Comparing two shapes by bounds, starting from one C=S bond and two lone pairs of thioacetaldehyde

Thioacetaldehyde (C₂H₄S, SMILES CC=S, with its heavy atoms numbered from the left). Its heavy atoms lie in the xy plane. Bond lengths in Å: C2–S 1.61. We keep 8 electrons in 6 localized RHF/6-31G* orbitals, and freeze the other 24. Filled in the mean field: 1 = s(S), 2 = σ(C2–S), 3 = p(S), 4 = πz(C2–S). Empty: 5 = σ*(C2–S), 6 = πz*(C2–S).
H = Σ h_pq E_pq + ½ Σ (pq|rs) (E_pq E_rs − δ_qr E_ps), where E_pq = a†_p↑ a_q↑ + a†_p↓ a_q↓. It is defined by these rounded integrals, in millihartree, with h_pq = h_qp and (pq|rs) = (qp|rs) = (rs|pq). Any others are small, and are set to zero.
h11 = −3514, h22 = −3916, h33 = −3141, h44 = −3084, h55 = −2841, h66 = −2717, h12 = −242, h15 = 181, h23 = 9, h25 = 171, h35 = 6, h46 = 216
(11|11) = 558, (11|22) = 363, (11|33) = 458, (11|44) = 376, (11|55) = 398, (11|66) = 332, (22|22) = 701, (22|33) = 404, (22|44) = 455, (22|55) = 568, (22|66) = 463, (33|33) = 462, (33|44) = 367, (33|55) = 395, (33|66) = 327, (44|44) = 405, (44|55) = 418, (44|66) = 397, (55|55) = 521, (55|66) = 438, (66|66) = 462
(12|12) = 12, (13|13) = 89, (14|14) = 49, (15|15) = 49, (16|16) = 41, (23|23) = 27, (24|24) = 51, (25|25) = 121, (26|26) = 22, (34|34) = 17, (35|35) = 23, (36|36) = 10, (45|45) = 24, (46|46) = 113, (56|56) = 30
(11|15) = 35, (11|25) = −76, (11|46) = −105, (22|12) = 20, (22|15) = −80, (22|23) = −3, (22|25) = 58, (22|35) = −2, (22|46) = 47, (33|12) = 19, (33|15) = −18, (33|25) = −60, (33|46) = −67, (44|12) = 16, (44|15) = −39, (44|46) = −7, (55|12) = 9, (55|15) = −46, (55|25) = 39, (55|35) = −2, (55|46) = 24, (66|12) = 2, (66|15) = −40, (66|25) = 63, (66|46) = 68
(12|15) = −18, (12|25) = −20, (12|46) = −11, (13|23) = 24, (13|35) = −21, (14|16) = −44, (14|24) = 22, (14|26) = −6, (14|45) = −17, (14|56) = 11, (15|25) = −13, (15|46) = −18, (16|24) = −21, (16|45) = 10, (16|56) = −13, (23|35) = −20, (24|26) = 15, (24|45) = −7, (24|56) = 34, (25|46) = 89, (26|45) = 18, (26|56) = 15, (34|36) = −12

H′ is for the same electrons at another shape. Thioacetaldehyde (C₂H₄S, SMILES CC=S, with its heavy atoms numbered from the left), with its C2–S bond stretched from 1.61 to 3.90 Å. Its heavy atoms lie in the xy plane. We keep 8 electrons in 6 localized RHF/6-31G* orbitals, and freeze the other 24. Filled in the mean field: 1 = s(S), 2 = sp(C2), 3 = p(S), 4 = pz(S). Empty: 5 = p′(S), 6 = pz(C2).
H′ has the same form, plus the constant −2733 for the change in the energy of the nuclei and frozen electrons:
h11 = −3391, h22 = −1967, h33 = −2813, h44 = −2813, h55 = −2833, h66 = −1638, h12 = −3, h13 = 1, h15 = 50, h25 = 80, h46 = 9
(11|11) = 525, (11|22) = 156, (11|33) = 475, (11|44) = 475, (11|55) = 475, (11|66) = 133, (22|22) = 627, (22|33) = 153, (22|44) = 153, (22|55) = 170, (22|66) = 531, (33|33) = 471, (33|44) = 419, (33|55) = 419, (33|66) = 131, (44|44) = 471, (44|55) = 419, (44|66) = 131, (55|55) = 471, (55|66) = 144, (66|66) = 605
(13|13) = 104, (14|14) = 104, (15|15) = 103, (25|25) = 8, (26|26) = 66, (34|34) = 26, (35|35) = 26, (45|45) = 26
(11|12) = −2, (11|25) = −26, (11|46) = −3, (22|15) = −25, (22|25) = 48, (22|46) = 2, (33|25) = −22, (33|46) = −3, (44|25) = −22, (44|46) = −3, (55|15) = −2, (55|25) = −25, (55|46) = −2, (66|15) = −19, (66|25) = 42, (66|46) = 2
(12|15) = −8, (14|26) = 2, (23|35) = −2, (24|45) = −2, (26|56) = 6

What does the change of shape cost in the lowest singlet level? Bound it from both sides. Only the symmetries named below are compared. The answer is for these Hamiltonians, not the real molecule. The exact low levels and their states were computed first, by diagonalization. No proof relies on them, but they were used to pose the problem, and help to choose the symmetry, where to start, which bounds to try or keep and when to stop. A ket such as |222u0d⟩ is the normalized, spin-adapted configuration with those occupations n1, n2, …, where u and d are single electrons that raise and lower the running spin by ½ (Condon–Shortley phases, creators in orbital order). Numbers are shown rounded, so 0.00 need not be exactly zero, and bounds are rounded outwards. Any number whose inputs aren't all shown comes from unrounded values, and a list of the lowest or largest may stop within a tie.

Setting up
Every term of H conserves the parity of n4 + n6. E₁ ≤ E₂ ≤ … are the levels of H on the 57 singlet configurations of 8 electrons with n4 + n6 even.
Measure energies from ⟨222200|H|222200⟩ = −15982. The mean field of |222200⟩, F_pq = h_pq + Σ_r n_r [(pq|rr) − ½(pr|rq)], has F11 = −712, F22 = −861, F33 = −354, F44 = −400, F55 = 500, F66 = 135 and F12 = −198, with the rest at most 6 in size.
The lowest diagonal energies:
  |222200⟩ at 0
  ⟨222u0d|H|222u0d⟩ = F66 − F44 − (44|66) + 2(46|46) = 135 + 400 − 397 + 2·113 = 364 (πz → πz*)
  ⟨22u2d0|H|22u2d0⟩ = F55 − F33 − (33|55) + 2(35|35) = 500 + 354 − 395 + 2·23 = 505 (p(S) → σ*)
  |222002⟩ at 575, |220202⟩ at 614
Every term of H′ conserves the parity of n4 + n6. E′₁ ≤ E′₂ ≤ … are the levels of H′ on the 57 singlet configurations of 8 electrons with n4 + n6 even. In the working for a level of H′, every H and integral refers to H′. The mean field of |2u2dud⟩ in H′ has F11 = −884.5, F22 = −218.5, F33 = −400, F44 = −229.5, F55 = −222.5, F66 = −34.5 and F25 = 23.5, with the rest at most 5 in size.
The lowest diagonal energies:
  |22u2d0⟩ at 212, |222200⟩ at 231, |2u2dud⟩ at 239, |222020⟩ at 245, |220220⟩ at 245

Second-order estimates
A configuration with coupling r that lies Δ higher should lower a state by the gain √(Δ²/4 + r²) − Δ/2 ≈ r²/Δ. Summed gains give estimates but prove nothing:
  E₁ from |222200⟩: 0 − 21 for |222002⟩ (r = 113, Δ = 575) − 12 for |2u2udd⟩ (r = −123, Δ = 1282) − 9.8 for |2u2dud⟩ (r = −107, Δ = 1164) − 13.6 for the rest = −56
  E′₁ from |2u2dud⟩: 239 − 38 for |2u2udd⟩ (r = −73, Δ = 100) − 6.6 for |222u0d⟩ (r = −51, Δ = 387) − 0.82 for |202u2d⟩ (r = 17.7, Δ = 379) − 0.17 for the rest = 193

A trial state for E′₁
Let ψ be the normalized lowest state in a trial space of selected configurations, with the mean μ (an upper bound), the residual r = (H − μ)ψ and the variance σ² = |r|². Select |2u2dud⟩. Then μ = 239.0 and σ² = 8290. Each addition cancels its share of σ², but brings new residuals.
Candidates to add:
  |222u0d⟩ (p′(S) → sp(C2)): r = −51, Δ = 387, gain 6.6, share 31%
  |2u2udd⟩: r = −73, Δ = 100, gain 38, share 64%
  |202u2d⟩: r = 17.7, Δ = 379, gain 0.82, share 4%
Add |2u2udd⟩, the best one of these for μ. Then μ = 200.73 and σ² = 6550. Instead, |222u0d⟩ gives μ = 232.4, σ² = 7050; |202u2d⟩ gives μ = 238.2, σ² = 8080.

Looking for a gap above E′₁
The exact E′₂ is within 20 of E′₁, too close for a useful gap. So give up on Temple's bound for E′₁.

A lower bound on E′₁
The bootstrap bounds an operator from below by writing it, at fixed electron number and spin, as a constant plus spin-summed squares |O|² = O†O of combinations of aa, a†a† or a†a (the P, Q and G conditions). Its certificates are checked exactly but not printed. The bootstrap of H′ itself, which was solved earlier, gives E′₁ ≥ 184. Below, P†_pq creates a normalized singlet pair. In |2u2dud⟩ the squares add up to 55, with 8 from densities, 2 from spin densities, 11 from hole pairs and the rest from electron pairs. That includes 9.8 from 38|P†_26 + …|² and 4.5 from 201|(n2 − 1) + 0.8(n6 − 1) − 0.3(n3 − 2) − 0.3(n4 − 1) + 0.2E_25 + …|².

Improving the trial state for E′₁
Candidates to add:
  |222u0d⟩: r = −0.88·51 − 0.47·69 = −77, Δ = 425, gain 14, share 90.5%
  |202u2d⟩: r = 0.885·17.7 + 0.47·11 = 20.8, Δ = 417, gain 1.0, share 7%
Add |222u0d⟩, the best one of these for μ. Then μ = 187.001 and σ² = 712. Instead, |202u2d⟩ gives μ = 199.7, σ² = 6170.
The largest |r| are 22 on |202u2d⟩, 8.4 on |022u2d⟩ and 7.2 on |2u22d0⟩. Add all above 5, which takes the trial space from three to eight configurations. Then μ = 185.6 and σ² = 31.7.

A lower bound on E₁
The bootstrap of H itself gives E₁ ≥ −51.9. Below, S_pq = ½ a†_p σ a_q is a spin density. In |222200⟩ the squares add up to 51.9, with 37 from densities, 7 from spin densities, 6 from hole pairs and the rest from electron pairs. That includes 35 from 268|E_25 + 0.6E_46 + 0.2(n2 − 2) + 0.2E_64 − 0.2E_15 + …|² and 6.7 from 147|S_25 + 0.8S_46 + 0.4S_33 − 0.3S_11 − 0.2S_64 + …|².

A trial state for E₁
Select |222200⟩. Then μ = 0.0 and σ² = 62500.
Candidates to add:
  |222002⟩ (πz² → πz*²): r = 113, Δ = 575, gain 21, share 20%
  |2u2udd⟩ (σ πz → σ* πz*): r = −123, Δ = 1282, gain 12, share 24%
  |2u2dud⟩: r = −107, Δ = 1164, gain 9.8, share 18%
  |202220⟩ (σ² → σ*²): r = 121, Δ = 1914, gain 7.6, share 23%
  |u22udd⟩: r = 48, Δ = 1277.5, gain 1.8, share 4%
  |022220⟩: r = 49, Δ = 2009, gain 1.2, share 4%
Add all but |u22udd⟩ and |022220⟩, the best four of these for μ. Then μ = −40.97 and σ² = 11900.
Candidates to add:
  |222u0d⟩: r = −0.16·106 − 0.076·62 − 0.056·53 = −25, Δ = 405, gain 1.5, share 5%
  |222020⟩: r = 0.981·24 − 0.16·30 + 0.076·50 − 0.055·51 + … = 21.3, Δ = 1143, gain 0.40, share 4%
  |2u20d2⟩ (σ πz² → σ* πz*²): r = −0.163·150 − 0.076·58 − 0.056·64 = −32.4, Δ = 1640, gain 0.64, share 9%
  |202022⟩ (σ² πz² → σ*² πz*²): r = −0.16·121 − 0.076·107 − 0.056·123 − 0.055·113 = −41, Δ = 2508, gain 0.67, share 14%
  |u22udd⟩ (s(S) πz → σ* πz*): r = 0.981·48.5 + 0.056·161.5 − 0.163·31 − 0.076·11 = 50.7, Δ = 1318, gain 1.95, share 22%
  |ud2220⟩: r = 0.981·18.4 + 0.0554·264 − 0.076·28 − 0.056·22 = 29.3, Δ = 1748, gain 0.49, share 7%
  |022220⟩ (s(S)² → σ*²): r = 0.981·49 − 0.055·12 = 47, Δ = 2050, gain 1.1, share 19%
  |022202⟩ (s(S)² → πz*²): r = 0.981·41 − 0.163·49 = 32.2, Δ = 1509, gain 0.69, share 9%
Add all but |222020⟩ and |2u20d2⟩, the best six of these for μ. Then μ = −47.6 and σ² = 2970. Choosing by gain gives μ = −47.4, σ² = 3410. Choosing by share gives μ = −46.4, σ² = 3100.
The largest |r| are 21 on |2u20d2⟩, 20 on |222020⟩ and 19 on |220220⟩. Totals above each cut:
  above 20: two configurations, gain 0.62, share 28%
  above 10: 10 configurations, gain 1.8, share 88%
  above 5: 14 configurations, gain 2.0, share 97%
Add all above 10, and then any whose new residuals are above it, which takes the trial space from 11 to 22 configurations. Then μ = −49.58 and σ² = 263.

Result
E′₁ lies in [184, 185.6] and E₁ lies in [−51.9, −49.5]. So the difference, E′₁ − E₁, is between 184 + 49.5 = 233.5 and 185.6 + 51.9 = 237.5, or in [6.35, 6.47] eV. Diagonalization gives E′₁ − E₁ = 235.3 (computed).